Order of two Bloch levels at M in a tetragonal lattice with space group P4/nnc

A particle in the infinite continuum has H = −∇² + V, with

V = 0.5 C₁ + 0.2 C₂ + 0.3 C₃
C₁ = sin x sin z + sin y sin z
C₂ = cos 2x + cos 2y
C₃ = cos 3x cos y cos z − cos x cos 3y cos z

The coordinates are the phases bᵢ·r of the cell's reciprocal basis, so ∇² = ∂x² + ∂y² + 1.5∂z², with energies in units of ħ²b₁²/2m. Reciprocal vectors G = (h, j, l) have integer entries, and |G|² = h² + j² + 1.5l².

At Bloch vector k = (1/2, 1/2, 0), sector A is even under (x, y, z) → (−y, −x, z + π) and (−y, x + π, −z). Sector B is even under (y, −x + π, z) and (−y + π, −x + π, −z + π). Bound their lowest levels, E_A and E_B, and Δ = E_B − E_A.

Bounds are rounded outwards (lower ones down, upper ones up), and each term in a sum's upper bound is rounded up. Percentages and bounds on Δ come from the printed numbers.

Term by term V ≥ −(0.5×2 + 0.2×2 + 0.3×2) = −2, and subdividing the cell proves V ≥ v = −1.41.

Sector A has symmetrized waves of kinetic energy 0.5, 2.5, 4, …, of which eight are needed.

function | kinetic energy t | mean square
f₁ = cos(x/2 + y/2) − sin(x/2 − y/2) | 0.5 | 1
f₂ = sin(3x/2 + y/2) + cos(3x/2 − y/2) − sin(x/2 + 3y/2) + cos(x/2 − 3y/2) | 2.5 | 2
f₃ = [sin(3x/2 + y/2) + cos(3x/2 − y/2) + sin(x/2 + 3y/2) − cos(x/2 − 3y/2)] sin z | 4 | 1
f₄ = cos(5x/2 + y/2) − sin(5x/2 − y/2) + cos(x/2 + 5y/2) − sin(x/2 − 5y/2) | 6.5 | 2
f₅ = [cos(5x/2 + y/2) + sin(5x/2 − y/2) − cos(x/2 + 5y/2) − sin(x/2 − 5y/2)] cos z | 8 | 1
f₆ = [sin(5x/2 + 3y/2) + cos(5x/2 − 3y/2) + sin(3x/2 + 5y/2) − cos(3x/2 − 5y/2)] cos z | 10 | 1
f₇ = [sin(7x/2 + y/2) − cos(7x/2 − y/2) + sin(x/2 + 7y/2) + cos(x/2 − 7y/2)] cos z | 14 | 1
f₈ = [cos(7x/2 + 3y/2) − sin(7x/2 − 3y/2) − cos(3x/2 + 7y/2) + sin(3x/2 − 7y/2)] cos z | 16 | 1

C₁f₁ = (1/2) f₃
C₂f₁ = (1/2) f₂ + (1/2) f₄
C₃f₁ = (1/4) f₅ + (1/4) f₆ − (1/4) f₇ + (1/4) f₈
Vf₁ = 0.1 f₂ + 0.25 f₃ + 0.1 f₄ + 0.075 f₅ + 0.075 f₆ − 0.075 f₇ + 0.075 f₈

So f₁ has energy θ = 0.5, and squared couplings (after normalization) w₂ = 0.1²×2 = 0.02, w₃ = 0.25² = 0.0625, w₄ = 0.1²×2 = 0.02, w₅ = 0.075² = 0.005625, w₆ = 0.075² = 0.005625, w₇ = 0.075² = 0.005625 and w₈ = 0.075² = 0.005625. Orthogonal to f₁, H ≥ t + v ≥ 2.5 − 1.41 = 1.09. By the Schur complement, any E below 1.09 with Σ w/(t + v − E) ≤ θ − E is a lower bound. At E = 0.433 the sum is 0.02/0.657 + 0.0625/2.157 + 0.02/4.657 + 0.005625/6.157 + 0.005625/8.157 + 0.005625/12.157 + 0.005625/14.157 ≤ 0.0305 + 0.0290 + 0.0043 + 0.0010 + 0.0007 + 0.0005 + 0.0004 = 0.0664, and θ − E = 0.067, so E_A ≥ 0.433. Temple's inequality, with variance Σw = 0.125 and the second level at least 1.09, gives 0.5 − 0.125/0.59 ≥ 0.288. V averages 0 in f₃, so f₁ + u f₃ has energy (0.5 + 0.5 u + 4 u²)/(1 + u²), and u = −0.071 gives E_A ≤ 0.483.

Sector B starts at t = 0.5, 2, 2.5, …, of which nine are needed.

function | t | mean square
g₁ = sin(x/2 + y/2) + cos(x/2 − y/2) | 0.5 | 1
g₂ = sin(x/2 + y/2) sin z + cos(x/2 − y/2) sin z | 2 | 1/2
g₃ = cos(3x/2 + y/2) − sin(3x/2 − y/2) + cos(x/2 + 3y/2) + sin(x/2 − 3y/2) | 2.5 | 2
g₄ = [cos(3x/2 + y/2) − sin(3x/2 − y/2) + cos(x/2 + 3y/2) + sin(x/2 − 3y/2)] sin z | 4 | 1
g₅ = sin(5x/2 + y/2) + cos(5x/2 − y/2) + sin(x/2 + 5y/2) + cos(x/2 − 5y/2) | 6.5 | 2
g₆ = [sin(5x/2 + y/2) − cos(5x/2 − y/2) − sin(x/2 + 5y/2) + cos(x/2 − 5y/2)] cos z | 8 | 1
g₇ = [cos(5x/2 + 3y/2) − sin(5x/2 − 3y/2) − cos(3x/2 + 5y/2) − sin(3x/2 − 5y/2)] cos z | 10 | 1
g₈ = [cos(7x/2 + y/2) + sin(7x/2 − y/2) − cos(x/2 + 7y/2) + sin(x/2 − 7y/2)] cos z | 14 | 1
g₉ = [sin(7x/2 + 3y/2) + cos(7x/2 − 3y/2) − sin(3x/2 + 7y/2) − cos(3x/2 − 7y/2)] cos z | 16 | 1

C₁g₁ = g₂ − (1/2) g₄
C₂g₁ = (1/2) g₃ + (1/2) g₅
C₃g₁ = −(1/4) g₆ + (1/4) g₇ + (1/4) g₈ + (1/4) g₉
Vg₁ = 0.5 g₂ + 0.1 g₃ − 0.25 g₄ + 0.1 g₅ − 0.075 g₆ + 0.075 g₇ + 0.075 g₈ + 0.075 g₉

Here θ = 0.5, and w₂ = 0.5²/2 = 0.125, w₃ = 0.1²×2 = 0.02, w₄ = 0.25² = 0.0625, w₅ = 0.1²×2 = 0.02, w₆ = 0.075² = 0.005625, w₇ = 0.075² = 0.005625, w₈ = 0.075² = 0.005625 and w₉ = 0.075² = 0.005625. E must stay below 2 − 1.41 = 0.59. At E = 0.15 the sum is 0.125/0.44 + 0.02/0.94 + 0.0625/2.44 + 0.02/4.94 + 0.005625/6.44 + 0.005625/8.44 + 0.005625/12.44 + 0.005625/14.44 ≤ 0.285 + 0.022 + 0.026 + 0.005 + 0.001 + 0.001 + 0.001 + 0.001 = 0.342, and θ − E = 0.35, so E_B ≥ 0.15. Temple's inequality, with variance Σw = 0.25, gives 0.5 − 0.25/0.09 ≥ −2.28. V averages 0 in g₂, so g₁ + u g₂ has energy (0.5 + 0.5 u + u²)/(1 + 0.5 u²), and u = −0.32 gives E_B ≤ 0.43.

So far −0.333 ≤ Δ ≤ −0.003, which already puts B lower. Now let P project on a sector's n functions of least kinetic energy, listed above or not. Ritz's upper bound ignores the rest. Schur's lower bound keeps the couplings to them, but lowers V to −1.41 among them. Aronszajn's lowers W = V + 1.41 ≥ 0 to WP(PWP)⁻¹PW, and also bounds the second level, which Temple's inequality needs.

sector | n | Ritz (upper) | Schur | Aronszajn | Temple | (upper − best lower)/splitting | time
A | 1 | 0.500 | 0.433 | 0.436 | 0.301 | 66% | 4 ms
A | 4 | 0.4741 | 0.4665 | 0.4666 | 0.4507 | 7.8% | 5 ms
A | 10 | 0.4695 | 0.4679 | 0.4679 | 0.4611 | 1.7% | 6 ms
A | 23 | 0.46845 | 0.46806 | 0.46806 | 0.46573 | 0.40% | 7 ms
A | 54 | 0.4681027 | 0.4681014 | 0.4681014 | 0.4680870 | 0.0013% | 18 ms
B | 1 | 0.50 | 0.15 | 0.20 | −0.17 | 311% | 5 ms
B | 3 | 0.403 | 0.356 | 0.359 | 0.316 | 46% | 5 ms
B | 7 | 0.3789 | 0.3699 | 0.3701 | 0.3445 | 9.1% | 5 ms
B | 16 | 0.37242 | 0.37158 | 0.37159 | 0.36559 | 0.86% | 6 ms
B | 37 | 0.371686 | 0.371669 | 0.371669 | 0.371485 | 0.018% | 11 ms
B | 85 | 0.37167063 | 0.37167047 | 0.37167047 | 0.37166743 | 0.00017% | 31 ms

Hence −0.09643223 ≤ Δ ≤ −0.09643077, and B is lower. Among all the levels at this k (uncertified), E_A is shared by bands 3 and 4 and E_B is shared by bands 1 and 2.

First-order perturbation theory gives Δ = 0, missing the splitting. Second order gives 0.5 − 0.02/2 − 0.0625/3.5 − 0.02/6 − 0.005625/7.5 − 0.005625/9.5 − 0.005625/13.5 − 0.005625/15.5 ≈ 0.4667 for A, which is provably too low, by about 1.5% of |Δ|. For B it gives 0.5 − 0.125/1.5 − 0.02/2 − 0.0625/3.5 − 0.02/6 − 0.005625/7.5 − 0.005625/9.5 − 0.005625/13.5 − 0.005625/15.5 ≈ 0.3834, which is provably too high, by about 12% of |Δ|.

Against E_B ≈ 0.37167, at n = 7 the Ritz value, 0.37890, is 0.00723 too high and the Schur bound, 0.36991, is 0.00176 too low. The omitted part of the state has mean kinetic energy 7.4 and mean potential −0.1 (uncertified), where the bound assumes −1.41. Giving every omitted function the least of their kinetic energies, 6.5, makes the Schur bound 0.36743, which multiplies its error by 2.4. Using the floor −2 instead makes the Schur bound 0.36881, which multiplies its error by 1.6.